Seven quantum particles joined as a network of 12 bonds: bounds from springs

Seven distinguishable particles of mass 1 move in the two-dimensional continuum at zero total momentum. They are bonded along 14, 15, 16, 17, 24, 26, 27, 34, 35, 46, 47, 56, and H = Σpᵢ²/2mᵢ + Σ_bonds v(r), with ħ = 1. Bound the ground-state energy E for v = −1/√r and v = r.

Bounds are rounded outwards (lower ones down, upper ones up), and the constants in their formulas in the safe direction. Percentages come from the printed numbers.

If the kinetic energy is at least Σap², with each p conjugate to its bond, then E is at least the sum of the lowest levels e(a) of ap² + v. The naive split divides each particle's 1/2m equally among its bonds. Any springs kr²/2 on the bonds give a split that wastes nothing: if their ground state has ⟨r²⟩ = D on a bond, then a = kD²/2 and p = Σₗ⟨rₗ·r⟩pₗ/⟨r²⟩ (optimized Hall–Post). In the tables D, a and e are rounded down in turn, and sums count each bond of a row. For k = 1 the normal modes' z = ω² solve (z² − 6z + 7)(z² − 9z + 17)(z² − 9z + 19) = 0, and are 1.59, 2.70, 3.38, 4.41, 5.62, 6.30, so Σω = ΣD ≈ 11.72.
bonds | naive a | D | a
14, 46 | 1/8 + 1/10 = 9/40 | 0.88099 | 0.38807
15, 56 | 1/8 + 1/6 = 7/24 | 0.99210 | 0.49213
16 | 1/8 + 1/8 = 1/4 | 0.91116 | 0.41510
17, 26 | 1/8 + 1/6 = 7/24 | 0.98749 | 0.48756
24, 47 | 1/6 + 1/10 = 4/15 | 0.93460 | 0.43673
27 | 1/6 + 1/6 = 1/3 | 1.02017 | 0.52037
34 | 1/4 + 1/10 = 7/20 | 1.07950 | 0.58266
35 | 1/4 + 1/6 = 5/12 | 1.12116 | 0.62849

For v = −1/√r, scaling gives e(a) ≥ −0.645655/a^(1/3). The best springs obey k ∝ 1/D^(5/4), solved by iteration (0.06 s) and rounded.
bond | naive e | e at k = 1 | tuned k | D | a | e
14 (×2) | −1.0616 | −0.8852 | 1 | 0.9204 | 0.4235 | −0.8598
15 (×2) | −0.9736 | −0.8178 | 0.79 | 1.1119 | 0.4883 | −0.8200
16 | −1.0250 | −0.8656 | 0.95 | 0.9567 | 0.4347 | −0.8524
17 (×2) | −0.9736 | −0.8204 | 0.83 | 1.0661 | 0.4716 | −0.8295
24 (×2) | −1.0032 | −0.8510 | 0.9 | 1.0006 | 0.4505 | −0.8423
27 | −0.9312 | −0.8028 | 0.78 | 1.1234 | 0.4921 | −0.8179
34 | −0.9162 | −0.7731 | 0.64 | 1.3138 | 0.5523 | −0.7870
35 | −0.8645 | −0.7538 | 0.59 | 1.4020 | 0.5798 | −0.7743
Summing over bonds gives E ≥ −11.7609 (naive), −9.9441 (k = 1) and −9.9348 (tuned k). Parabolas α + 0.208 kr²/2 that touch v lie above it, so envelope theory gives Σα + Σω ≤ −12.1133 + 10.6221 × √0.208, and E ≤ −7.2688. A Gaussian with variances sD has ⟨H⟩ ≤ 2.6556/s − 12.151/s^(1/4), so E ≤ −9.5309 at s = 0.836. Write it as exp(−ρ²/4s). Any function of this hyperradius ρ sees at most −0.88520∇² − 22.009/√ρ in 12 dimensions, the operator that reproduces those terms, so E ≤ −9.6083.
Thus −9.9348 ≤ E ≤ −9.6083. Relative to the best upper bound, the three splits fall short by 22%, 3.5% and 3.4%, and the envelope misses by 24%. Tuning the springs closes 3% of the gap left at k = 1.

For v = r, scaling gives e(a) ≥ 1.73721 a^(1/3). The best springs obey k ∝ 1/√D, solved by iteration (0.07 s) and rounded.
bond | naive e | e at k = 1 | tuned k | D | a | e
14 (×2) | 1.056 | 1.26713 | 1 | 0.89340 | 0.39908 | 1.27900
15 (×2) | 1.152 | 1.37155 | 0.93 | 1.02672 | 0.49018 | 1.36973
16 | 1.094 | 1.29589 | 0.98 | 0.92654 | 0.42065 | 1.30164
17 (×2) | 1.152 | 1.36729 | 0.94 | 1.01273 | 0.48204 | 1.36211
24 (×2) | 1.118 | 1.31802 | 0.97 | 0.95464 | 0.44199 | 1.32329
27 | 1.204 | 1.39730 | 0.92 | 1.05319 | 0.51023 | 1.38816
34 | 1.224 | 1.45096 | 0.89 | 1.13672 | 0.57499 | 1.44457
35 | 1.297 | 1.48805 | 0.87 | 1.19047 | 0.61649 | 1.47852
Summing over bonds gives E ≥ 13.775 (naive), 16.28018 (k = 1) and 16.28115 (tuned k). Parabolas α + 1.08 kr²/2 that touch v lie above it, so envelope theory gives Σα + Σω ≤ 5.890 + 11.377 × √1.08, and E ≤ 17.714. A Gaussian with variances sD has ⟨H⟩ ≤ 2.8443/s + 15.078 √s, so E ≤ 16.343 at s = 0.522. Functions of its hyperradius see at most −0.94810∇² + 4.4442 ρ in 12 dimensions, so E ≤ 16.328.
Thus 16.28115 ≤ E ≤ 16.328. Relative to the best upper bound, the three splits fall short by 16%, 0.29% and 0.29%, and the envelope misses by 8.5%. Tuning the springs closes 2% of the gap left at k = 1.